Temple's bound for BeHe₂H₂⁹⁺ as a piece of the simple cubic lattice

Nuclei 1–5, of charges 1, 4, 1, 2, 2, are fixed at (0,0,1), (0,1,1), (1,1,0), (1,1,1) and (2,1,1), in units of 0.8. An electron in ℝ³, at distances r₁, …, r₅ from them, has H = −½Δ − 1/r₁ − 4/r₂ − 1/r₃ − 2/r₄ − 2/r₅ in atomic units. We enclose its ground energy E from a trial function's mean ⟨H⟩ and variance σ².

Bounds are rounded outwards (lower ones down, upper ones up), and gaps come from the printed numbers. Each basis's ⟨H⟩ and Eckart's numerator are rounded up, and ρ and Eckart's denominator down.

The point group is C₁, and no two sites are equivalent. The distances, which the sums use unrounded, are
site | to 1 | to 2 | to 3 | to 4 | to 5 | others' charge/distance, summed | ⟨H⟩ in its 1s orbital
1 | 0 | 0.8 | 1.39 | 1.13 | 1.79 | 8.61 | −6.70
2 | 0.8 | 0 | 1.13 | 0.8 | 1.6 | 5.88 | −13.9
3 | 1.39 | 1.13 | 0 | 0.8 | 1.13 | 8.52 | −6.83
4 | 1.13 | 0.8 | 0.8 | 0 | 0.8 | 9.63 | −10.7
5 | 1.79 | 1.6 | 1.13 | 0.8 | 0 | 6.44 | −8.13

If ρ is at most the next level, then ⟨(H−E)(H−ρ)⟩ ≥ 0, so E ≥ ⟨H⟩ − σ²/(ρ − ⟨H⟩) once ⟨H⟩ < ρ. Birman–Schwinger with N Sturmian shells on each of the 5 sites and a bounded tail certifies these floors under the first three levels:
N | lowest | second | third | time
2 | −18.2 | −12.2 | −10.8 | 60 ms
4 | −15.1 | −10.5 | −7.67 | 90 ms
6 | −14.5 | −10.3 | −7.46 | 0.3 s
8 | −14.3 | −10.2 | −7.43 | 1.8 s
9 | −14.23 | −10.15 | −7.416 | 3.9 s
So take ρ = −10.2.

As a first trial function u, add up
4e^(−2r₂²) + 10e^(−15r₂²);
e^(−2r₄²) + e^(−15r₄²).
With T = −½Δ and V = T − H, normalized u has ⟨T⟩ = 6.01, ⟨V⟩ = 19.60, ‖Tu‖² = 132.9, 2⟨Tu,Vu⟩ = 428.7 and ⟨V²⟩ = 547.2. So ⟨H⟩ is in [−13.60, −13.59] and σ² = ‖Hu‖² − ⟨H⟩² ≈ 132.9 − 428.7 + 547.2 − 184.7, from unrounded integrals, is at most 66.7, which gives E ≥ −13.60 − 66.7/3.39 ≥ −33.3.

Now give each site Gaussians with exponents 0.4×2.5ʲ, j = 0–31 for s, 1–10 for p, 1–6 for d and 2–4 for f; the interval integrals take 23 s. Temple uses the Ritz vector, and Lehmann's bound is Temple's maximized over the basis, which grows in j or in angular momentum, whichever gives the smaller σ². The split is the percentage of σ² within 0.03 of a site, from 0.03 to 0.3, and beyond 0.3 (uncertified).
basis | size | ⟨H⟩ | σ² ≤ | split | Temple | Lehmann | its gap/(−E)
s, j≤3 | 20 | −13.41 | 60.6 | 39/53/8 | −32.3 | −22.6 | 65%
s, j≤6 | 35 | −14.02 | 43.8 | 86/12/2 | −25.5 | −18.6 | 32%
s, j≤10 | 55 | −14.04 | 9.50 | 89/3/8 | −16.6 | −15.7 | 12%
s, j≤15 | 80 | −14.040 | 1.90 | 47/15/38 | −14.54 | −14.51 | 3.3%
sp, j≤15 | 230 | −14.111 | 0.936 | 93/2/5 | −14.36 | −14.31 | 1.4%
sp, j≤20 | 255 | −14.1112 | 0.164 | 58/13/29 | −14.154 | −14.148 | 0.26%
sp, j≤25 | 280 | −14.1112 | 0.0825 | 17/25/58 | −14.133 | −14.127 | 0.11%
spd, j≤25 | 430 | −14.11283 | 0.0127 | 73/7/20 | −14.1161 | −14.1159 | 0.022%
spd, j≤31 | 460 | −14.112830 | 0.00436 | 21/22/57 | −14.11395 | −14.11371 | 0.0062%
spdf, j≤31 | 565 | −14.112866 | 0.00167 | 40/19/41 | −14.11330 | −14.11323 | 0.0026%
In the last row Temple's bound is 0.00167/3.91 ≈ 0.00043 under ⟨H⟩, and beats the Sturmian floor −14.23.

Raising the top exponent from 372529 to 3.6×10⁷ divides σ² by 5.7 and lifts Temple's bound by 0.21, while the unrounded ⟨H⟩ moves by 8×10⁻⁸. A missing cusp costs variance in proportion to (charge × ψ)² at the site. The best ψ has |ψ| = 0.26 at {1}, |ψ| = 4.3 at {2}, |ψ| = 0.13 at {3}, |ψ| = 0.73 at {4} and |ψ| = 0.074 at {5}, which, counting every site, predicts shares of <1%, 99%, <1%, 1% and <1%; within 0.03 of the sites, the row sp, j≤15 has <1%, 99%, <1%, 1% and <1%. In the row s, j≤6, Lehmann's vector cuts Temple's error, measured from −14.112866, 2.5-fold although only 44% of it is the wanted state; 54% is the last row's second Ritz state, at −10.1.

Leaving out some of the 565 functions moves the two unrounded bounds as follows:
left out | ⟨H⟩ rises by | Lehmann falls by
j>10 | 8.3×10⁻⁵ | 0.88
exponents up to 1 | 0.00065 | 0.0022
p | 0.0090 | 0.056
d | 0.0013 | 0.0092
f | 3.6×10⁻⁵ | 0.00049
those on {1} | 0.00087 | 0.013
those on {2} | 1.1 | 0.98
those on {3} | 0.00020 | 0.0022
those on {4} | 0.016 | 0.022
those on {5} | 0.00017 | 0.00053

With ρ = −12.2 from N = 2, Temple's last gap would be 0.00087 in place of 0.00043. Lehmann's method with two levels under ρ = −7.42 gives E ≥ −14.11308. Its floor for the second level, with the second Ritz value, puts that level in [−10.10676, −10.10656], which is [4.00610, 4.00652] above E. By Eckart's inequality, at most (⟨H⟩ − E)/(ρ − E) ≤ 0.00022/3.91 ≤ 5.7×10⁻⁵ of the last Ritz vector's squared norm lies outside the true state. Altogether −14.11308 ≤ E ≤ −14.112866.